Charge transfer with four strictly correlated electrons on 9 sites of a triangular lattice

A finite lattice model has four electrons, at most two per site. Along two unit vectors at 60°, the sites are A (0,0), B (1,0), C (2,0), D (3,0), E (0,1), F (1,1), G (2,1), H (1,2), J (2,2):

  A B C D
   E F G
      H J

The Coulomb pair energy 120/r is rounded to w = 120, 69, 60, 45, 40, 35 at squared distances r² = 1, 3, 4, 7, 9, 12. A pair on one site has w = 180. For 0 ≤ x ≤ 1 the mean occupations are ρ = A 1.5 − x, B 0.6, C 0.3, D 0.2, E 0.6, F 0.4, G x, H 0.2, J 0.2. A plan is a mixture of configurations (lists of occupied sites) with these means, and V(x) is the least mean repulsion of any plan.

The pair energies are
    A   B   C   D   E   F   G   H   J
A 180 120  60  40 120  69  45  45  35
B     180 120  60 120 120  69  60  45
C         180 120  69 120 120  69  60
D             180  45  69 120  60  69
E                 180 120  60  69  45
F                     180 120 120  69
G                         180 120 120
H                             180 120
J                                 180

Lower bounds. For a potential u on the sites, let c be the least of repulsion minus summed u over the 414 configurations. Averaging over a plan gives V(x) ≥ c + Σ u_i ρ_i(x), a line of slope u_G − u_A. Each u below is optimal at the stated x, and a configuration that attains c is in brackets.
1. At x = 0, u = (244, 231, 111, 20, 208, 157, 49, 49, 0) has c = 678 − 876 = −198 (AABF) and Σuρ = 739.3 − 195x, so V ≥ 541.3 − 195x.
2. At x = 1, u = (46, 108, 90, 28, 85, 136, 112, 52, 0) has c = 543 − 402 = 141 (ABFG) and Σuρ = 282.2 + 66x, so V ≥ 423.2 + 66x.
3. Lines 1 and 2 cross at x ≈ 0.45, where u = (127, 142, 82, 20, 127, 136, 85, 43, 0) has c = 528 − 475 = 53 (AAFG) and Σuρ = 443.5 − 42x, so V ≥ 496.5 − 42x.
4. Lines 1 and 3 cross at x ≈ 0.29, where u = (202, 213, 111, 20, 175, 148, 49, 49, 0) has c = 558 − 663 = −105 (AACF) and Σuρ = 642.1 − 153x, so V ≥ 537.1 − 153x.
5. Lines 2 and 3 cross at x ≈ 0.68, where u = (75, 115.5, 55.5, 8.5, 106.5, 115.5, 85, 31.5, 0) has c = 534 − 382 = 152 (ABEG) and Σuρ = 316.55 + 10x, so V ≥ 468.55 + 10x.
6. Lines 3 and 4 cross at x ≈ 0.37, where u = (164, 175, 111, 20, 137, 142, 81, 43, 0) has c = 558 − 581 = −23 (AACF) and Σuρ = 535.9 − 83x, so V ≥ 512.9 − 83x.
7. Lines 3 and 5 cross at x ≈ 0.54, where u = (92, 130, 70, 14, 121, 130, 85, 43, 0) has c = 385 − 279 = 106 (ABDH) and Σuρ = 373 − 7x, so V ≥ 479 − 7x.
8. Lines 2 and 5 cross at x ≈ 0.81, where u = (46, 108, 77, 15, 85, 123, 99, 39, 0) has c = 543 − 376 = 167 (ABFG) and Σuρ = 267.9 + 53x, so V ≥ 434.9 + 53x.
9. Lines 4 and 6 cross at x ≈ 0.35, where u = (196, 207, 111, 20, 169, 142, 49, 43, 0) has c = 558 − 645 = −87 (AACF) and Σuρ = 622.3 − 147x, so V ≥ 535.3 − 147x.
10. Lines 5 and 7 cross at x ≈ 0.61, where u = (80, 118, 58, 11, 109, 118, 85, 34, 0) has c = 385 − 243 = 142 (ABDH) and Σuρ = 329.8 + 5x, so V ≥ 471.8 + 5x.
11. Lines 5 and 8 cross at x ≈ 0.78, where u = (60, 108, 63, 1, 99, 123, 85, 39, 0) has c = 543 − 376 = 167 (ABFG) and Σuρ = 290.3 + 25x, so V ≥ 457.3 + 25x.

Upper bounds. At both ends, and wherever the highest line changes, a plan attains it:
x = 0: 0.2 AACF + 0.2 ABEH + 0.2 ABEJ + 0.1 AABF + 0.1 AACE + 0.1 AADF + 0.1 ABDE costs 0.2·558 + 0.2·534 + 0.2·485 + 0.1·678 + 0.1·609 + 0.1·467 + 0.1·505 = 541.3.
Lines 1 and 4, x = 4.2/42 = 0.1: 0.3 AACF + 0.2 ABEH + 0.2 ABEJ + 0.1 AADF + 0.1 ABDE + 0.1 ABEG costs 0.3·558 + 0.2·534 + 0.2·485 + 0.1·467 + 0.1·505 + 0.1·534 = 521.8.
Lines 4 and 9, x = 1.8/6 = 0.3: 0.3 ABEG + 0.2 ACEH + 0.1 AACF + 0.1 AADF + 0.1 ABDF + 0.1 ABEJ + 0.1 ABFJ costs 0.3·534 + 0.2·432 + 0.1·558 + 0.1·467 + 0.1·478 + 0.1·485 + 0.1·458 = 491.2.
Lines 9 and 6, x = 22.4/64 = 0.35: 0.35 ABEG + 0.2 ACEH + 0.15 ABFJ + 0.1 AADF + 0.1 ABDF + 0.05 AACF + 0.05 ACEJ costs 0.35·534 + 0.2·432 + 0.15·458 + 0.1·467 + 0.1·478 + 0.05·558 + 0.05·389 = 483.85.
Lines 6 and 3, x = 16.4/41 = 0.4: 0.3 ABEG + 0.2 ABDF + 0.2 ACEH + 0.1 AAFG + 0.1 ABFJ + 0.1 ACEJ costs 0.3·534 + 0.2·478 + 0.2·432 + 0.1·528 + 0.1·458 + 0.1·389 = 479.7.
Lines 3 and 7, x = 17.5/35 = 0.5: 0.2 ABEG + 0.2 ABFJ + 0.2 ACEG + 0.1 ABDH + 0.1 ABFG + 0.1 ACEH + 0.1 ADEF costs 0.2·534 + 0.2·458 + 0.2·474 + 0.1·385 + 0.1·543 + 0.1·432 + 0.1·463 = 475.5.
Lines 7 and 10, x = 7.2/12 = 0.6: 0.3 ACEG + 0.2 ABFJ + 0.1 ABDH + 0.1 ABEG + 0.1 ABFG + 0.1 AEFG + 0.1 BDEH costs 0.3·474 + 0.2·458 + 0.1·385 + 0.1·534 + 0.1·543 + 0.1·534 + 0.1·414 = 474.8.
Lines 10 and 5, x = 3.25/5 = 0.65: 0.3 ACEG + 0.15 ABFG + 0.15 ABFJ + 0.15 BDEH + 0.1 ABEG + 0.05 ABGH + 0.05 ADFJ + 0.05 AEFG costs 0.3·474 + 0.15·543 + 0.15·458 + 0.15·414 + 0.1·534 + 0.05·459 + 0.05·351 + 0.05·534 = 475.05.
Lines 5 and 11, x = 11.25/15 = 0.75: 0.3 ACEG + 0.25 ABFG + 0.15 BDEH + 0.1 BEGJ + 0.05 ABFJ + 0.05 ABGH + 0.05 ADFJ + 0.05 AEFG costs 0.3·474 + 0.25·543 + 0.15·414 + 0.1·459 + 0.05·458 + 0.05·459 + 0.05·351 + 0.05·534 = 476.05.
Lines 11 and 8, x = 22.4/28 = 0.8: 0.3 ABFG + 0.3 ACEG + 0.1 ADFJ + 0.1 BDEH + 0.1 BEGH + 0.1 BEGJ costs 0.3·543 + 0.3·474 + 0.1·351 + 0.1·414 + 0.1·498 + 0.1·459 = 477.3.
Lines 8 and 2, x = 11.7/13 = 0.9: 0.2 ABFG + 0.2 ACEG + 0.2 BEGG + 0.1 ACFJ + 0.1 ADFJ + 0.1 BDEH + 0.1 BEGH costs 0.2·543 + 0.2·474 + 0.2·558 + 0.1·413 + 0.1·351 + 0.1·414 + 0.1·498 = 482.6.
x = 1: 0.4 BEGG + 0.2 ACFJ + 0.1 ABFG + 0.1 ACEG + 0.1 ADFH + 0.1 BDEH costs 0.4·558 + 0.2·413 + 0.1·543 + 0.1·474 + 0.1·403 + 0.1·414 = 489.2.
Mixing neighbouring plans attains it in between, so V is exact throughout. Its greatest sag below its end-to-end chord is 40.76, and relative to that the largest gap was 60% with 2 lines, 20% with 3, 18% with 4, 3.4% with 5, 3.2% with 6, 2.9% with 7 and 1.2% with 8 to 10.

At a kink two potentials are optimal, so their difference stops a combination of counts n from fluctuating:
x | slope | in every optimal plan
0.1 | −195 → −153 | 14n(A) + 11n(E) + 6n(B) + 3n(F) = 31, and also n(AB) = 2
0.3 | −153 → −147 | n(CDGJ) = 1
0.35 | −147 → −83 | n(G) − n(ABE) = −2
0.4 | −83 → −42 | 4n(G) − 6n(F) − 10n(E) − 29n(C) − 33n(B) − 37n(A) = −76, and also n(ABC) = 2
0.5 | −42 → −7 | 6n(GHJ) − 6n(BC) − 29n(A) = −29, and also n(A) = 1
0.6 | −7 → 5 | 4n(GJ) + 3n(D) + n(H) = 4, and also n(DGJ) = 1
0.65 | 5 → 10 | n(GJ) − n(A) = 0
0.75 | 10 → 25 | 2n(CFH) + n(GJ) − n(A) = 2
0.8 | 25 → 53 | n(CDG) − n(AE) = 0
0.9 | 53 → 66 | n(ABEJ) = 2
For any bias b between −147 and −83, V(x) − bx is least at x = 0.35.